Rabi model with a Stark term: which of two sectors lies lower

A doublet (σz = ±1, σ₊ = σ₋† = |↑⟩⟨↓|) couples to an untruncated oscillator a. In units of a's quantum,
H = a†a + 0.1σz − 0.25σz a†a + (a + a†)(σ₊ + σ₋).
E₁ is the lowest energy among the states that H connects to |0,↓⟩ (no quanta), and E₂ the same for |0,↑⟩. Enclose E₂ − E₁.

Bounds are rounded outwards (lower ones down, upper ones up), and pivots are rounded down. Gaps come from the printed numbers.

First sector. aσ₊ annihilates |0,↓⟩, and a†σ₊ and a†σ₋ alternately generate |0,↓⟩, |1,↑⟩, |2,↓⟩, |3,↑⟩, |4,↓⟩, …. In this chain d(n) = ⟨n|H|n⟩ and β(n) = ⟨n−1|H|n⟩², counting sites from 0.
|2j,↓⟩: d(2j) = 2j − 0.1 + 0.25(2j) = 2.5j − 0.1, β(2j) = 2j.
|2j+1,↑⟩: d(2j+1) = (2j+1) + 0.1 − 0.25(2j+1) = 1.5j + 0.85, β(2j+1) = 2j+1.
Thus d = −0.1, 0.85, 2.4, 2.35, 4.9, 3.85, 7.4, 5.35, … and β = 0, 1, 2, 3, 4, 5, 6, 7, ….

Second sector. aσ₋ annihilates |0,↑⟩, and a†σ₋ and a†σ₊ alternately generate |0,↑⟩, |1,↓⟩, |2,↑⟩, |3,↓⟩, |4,↑⟩, ….
|2j,↑⟩: d(2j) = 2j + 0.1 − 0.25(2j) = 1.5j + 0.1, β(2j) = 2j.
|2j+1,↓⟩: d(2j+1) = (2j+1) − 0.1 + 0.25(2j+1) = 2.5j + 1.15, β(2j+1) = 2j+1.
Thus d = 0.1, 1.15, 1.6, 3.65, 3.1, 6.15, 4.6, 8.65, … and β = 0, 1, 2, 3, 4, 5, 6, 7, ….

In the first sector, ψ = (50, −48, 30, −20, 8, −4, 1) has Σψ² = 6185 and Σdψ² = −250 + 1958.4 + 2160 + 940 + 313.6 + 61.6 + 7.4 = 5191, and the links subtract 2(2400√1 + 1440√2 + 600√3 + 160√4 + 32√5 + 4√6) ≥ 11754.1, so ⟨H⟩ ≤ (5191 − 11754.1)/6185 ≤ −1.061. For any weight q > 0, a link can lower the energy by at most qψ(n)² + (β/q)ψ(n−1)², by a completed square. So H ≥ diag R, with R(n) = d(n) − q(n) − β(n+1)/q(n+1) and q(0) = 0. In the second sector, q(2j) = 0.625(2j) and q(2j+1) = 2j+1 give
R(2j) = 1.5j + 0.1 − 0.625(2j) − 1 = 0.25j − 0.9,
R(2j+1) = 2.5j + 1.15 − (2j+1) − 1.6 = 0.5j − 1.45.
Beyond site 6, R(n) ≥ R(7) = 0.05 ≥ x = −0.973, so there the pivots of H − x, eliminated inwards by p(n) = d(n) − x − β(n+1)/p(n+1), are at least q(n). From q(7) = 7, rounding down:
p(6): 5.573 − 7/7 → 4.573
p(5): 7.123 − 6/4.573 → 5.81
p(4): 4.073 − 5/5.81 → 3.212
p(3): 4.623 − 4/3.212 → 3.377
p(2): 2.573 − 3/3.377 → 1.684
p(1): 2.123 − 2/1.684 → 0.935
p(0): 1.073 − 1/0.935 → 0.003
All are positive, so E₂ ≥ −0.973 > −1.061 ≥ E₁.

Conversely, for E₂, ψ = (19, −20, 17, −9, 5, −2, 1) has Σψ² = 1161 and Σdψ² = 36.1 + 460 + 462.4 + 295.65 + 77.5 + 24.6 + 4.6 = 1360.85, and the links subtract 2(380√1 + 340√2 + 153√3 + 45√4 + 10√5 + 2√6) ≥ 2486.1, so ⟨H⟩ ≤ (1360.85 − 2486.1)/1161 ≤ −0.969. For E₁, q(2j) = 0.625(2j) and q(2j+1) = 0.625(2j+1) give
R(2j) = 2.5j − 0.1 − 0.625(2j) − 1.6 = 1.25j − 1.7,
R(2j+1) = 1.5j + 0.85 − 0.625(2j+1) − 1.6 = 0.25j − 1.375.
Beyond site 6, R(n) ≥ R(7) = −0.625 ≥ x = −1.063, and from q(7) = 4.375:
p(6): 8.463 − 7/4.375 → 6.863
p(5): 4.913 − 6/6.863 → 4.038
p(4): 5.963 − 5/4.038 → 4.724
p(3): 3.413 − 4/4.724 → 2.566
p(2): 3.463 − 3/2.566 → 2.293
p(1): 1.913 − 2/2.293 → 1.04
p(0): 0.963 − 1/1.04 → 0.001
Hence 0.088 ≤ E₂ − E₁ ≤ −0.969 + 1.063 = 0.094.

With more digits, and the two gaps' sum relative to the splitting of about 0.0904:
last site kept | E₁ | E₂ | both gaps/splitting | decided | time
1 | [−1.48, −0.73] | [−1.22, −0.50] | 16 | no | 5 ms
2 | [−1.15, −0.93] | [−1.01, −0.79] | 4.9 | no | 6 ms
4 | [−1.067, −1.051] | [−0.976, −0.955] | 0.41 | yes | 5 ms
7 | [−1.06191, −1.06175] | [−0.97147, −0.97132] | 0.0034 | yes | 6 ms
9 | [−1.0618203, −1.0618180] | [−0.9714303, −0.9714279] | 5.2e-5 | yes | 6 ms
So 0.0903877 ≤ E₂ − E₁ ≤ 0.0903924 from the last row, against 0.2 without the coupling. The last row's upper states have ⟨a†a⟩ ≈ 0.919 and ⟨σz⟩ ≈ −0.116, against ⟨a†a⟩ ≈ 1.17 and ⟨σz⟩ ≈ 0.160 (uncertified).

With the couplings scaled by λ:
λ | E₂ − E₁
0.25 | [0.203, 0.204]
0.5 | [0.195, 0.196]
0.75 | [0.152, 0.153]
1 | [0.0903, 0.0904]
1.25 | [0.0400, 0.0401]
1.5 | [0.0131, 0.0132]
2 | [0.000597, 0.000598]